Bounds along a uniform stretch of OBe¹⁰⁺

Two electrons move in the continuum around fixed nuclei: O and Be are a distance R apart. In atomic units Ĥ = h₁ + h₂ + 1/r₁₂ + 32/R, with h = −∇²/2 − 8/r_O − 4/r_Be, and the last term of Ĥ is the Coulomb energy among the centres. The point group is C∞v, of whose rotations about the z axis only multiples of 45° are used to sort the states. Enclose the lowest singlet and triplet at R = 0.3, 0.5 and 1.25, and the two-electron levels between those sizes.

Bounds are rounded outwards (lower ones down, upper ones up), with a²L rounded down and the tangents' coefficients up. Gaps come from the printed numbers.

Certified lower bounds on the lowest few levels of h are:

R | 1σ | 2σ | 3σ | 1π
0.3 | −45.961 | −21.970 | −14.027 | −16.013
0.5 | −40.203 | −21.525 | −12.595 | −14.395
1.25 | −35.207 | −14.769 | −11.419 | −11.108

The electrons' repulsion is positive, so filling those levels gives a lower bound, called bare. Bazley's bound restores part of the repulsion, by the Cauchy–Schwarz inequality 1/r₁₂ ≥ (Q r₁₂ Q)⁻¹ on a set Q of orbital pairs. Correlated Gaussians give the upper bound. If that lies below Bazley's bound ρ on the next level of the same symmetry (or a later one, if several are treated together), their residual, weighted by the inverse kinetic energy, gives a third lower bound (Temple and Lehmann). The lowest singlet has no node and so is totally symmetric, while for other spins the lower bounds are taken over every symmetry and Gaussians are tried in the likeliest. The leading configurations' weights are uncertified. These first tables omit the Coulomb energy among the centres, and give in brackets the gap to the upper bound as a share of the trial function's mean electron repulsion W.

R | lowest singlet found | W | bare | Bazley | ρ | best enclosure
0.3 | ¹Σ⁺ (1σ)² over 99% | 4.721 | −91.922 | −87.462 (8.7%) | −64.72 | [−87.0515493, −87.0515247] (0.00052%)
0.5 | ¹Σ⁺ (1σ)² over 99% | 4.595 | −80.406 | −76.136 (11%) | −59.46 | [−75.629940, −75.629813] (0.0028%)
1.25 | ¹Σ⁺ (1σ)² over 99% | 4.686 | −70.414 | −66.088 (11%) | −49.05 | [−65.5658909, −65.5658716] (0.00041%)

R | lowest triplet found | W | bare | Bazley | ρ | best enclosure
0.3 | ³Σ⁺ 1σ 2σ over 99% | 2.423 | −67.931 | −65.510 (2.0%) | −58.27 | [−65.462407, −65.461945] (0.019%)
0.5 | ³Σ⁺ 1σ 2σ over 99% | 1.954 | −61.728 | −59.818 (4.1%) | −51.17 | [−59.738302, −59.738062] (0.012%)
1.25 | ³Σ⁺ 1σ 2σ 99% | 0.901 | −49.976 | −49.060 (2.4%) | −45.12 | [−49.038819, −49.038499] (0.036%)

R | triplet − singlet with Bazley's bounds | with the best
0.3 | [21.5415247, 22.000055] | [21.5891177, 21.5896043]
0.5 | [15.811813, 16.397938] | [15.891511, 15.891878]
1.25 | [16.5058716, 17.049501] | [16.5270526, 16.5273919]

Scaling lengths by R turns R²Ĥ into a kinetic energy plus R times a fixed potential, so for the total energy R²E is concave. At each size a, adding the centres' unrounded energy gives totals L ≤ E ≤ U. Chords of a²L bound R²E from below, and the trial function, of kinetic energy T, gives the tangent a²T + a(U − T)R from above. U is raised by 0.0001, which covers the rounding of T for R ≥ a/2.

a | singlet [L, U] | T | a²L | tangent | halfway to the next size
0.3 | [19.6151, 19.6153] | 60.5911 | 1.7653 | 5.4532 − 12.2927R | E(0.4) ∈ [−3.6, 3.4]
0.5 | [−11.6300, −11.6297] | 58.0131 | −2.9075 | 14.5033 − 34.8214R | E(0.875) ∈ [−43, −20]
1.25 | [−39.9659, −39.9657] | 59.1271 | −62.4468 | 92.3861 − 123.8660R | —

a | triplet [L, U] | T | a²L | tangent | halfway to the next size
0.3 | [41.2042, 41.2049] | 54.9048 | 3.7083 | 4.9415 − 4.1099R | E(0.4) ∈ [14.9, 20.3]
0.5 | [4.2616, 4.2621] | 47.6785 | 1.0654 | 11.9197 − 21.7082R | E(0.875) ∈ [−24, −9]
1.25 | [−23.4389, −23.4383] | 39.6192 | −36.6233 | 61.9050 − 78.8218R | —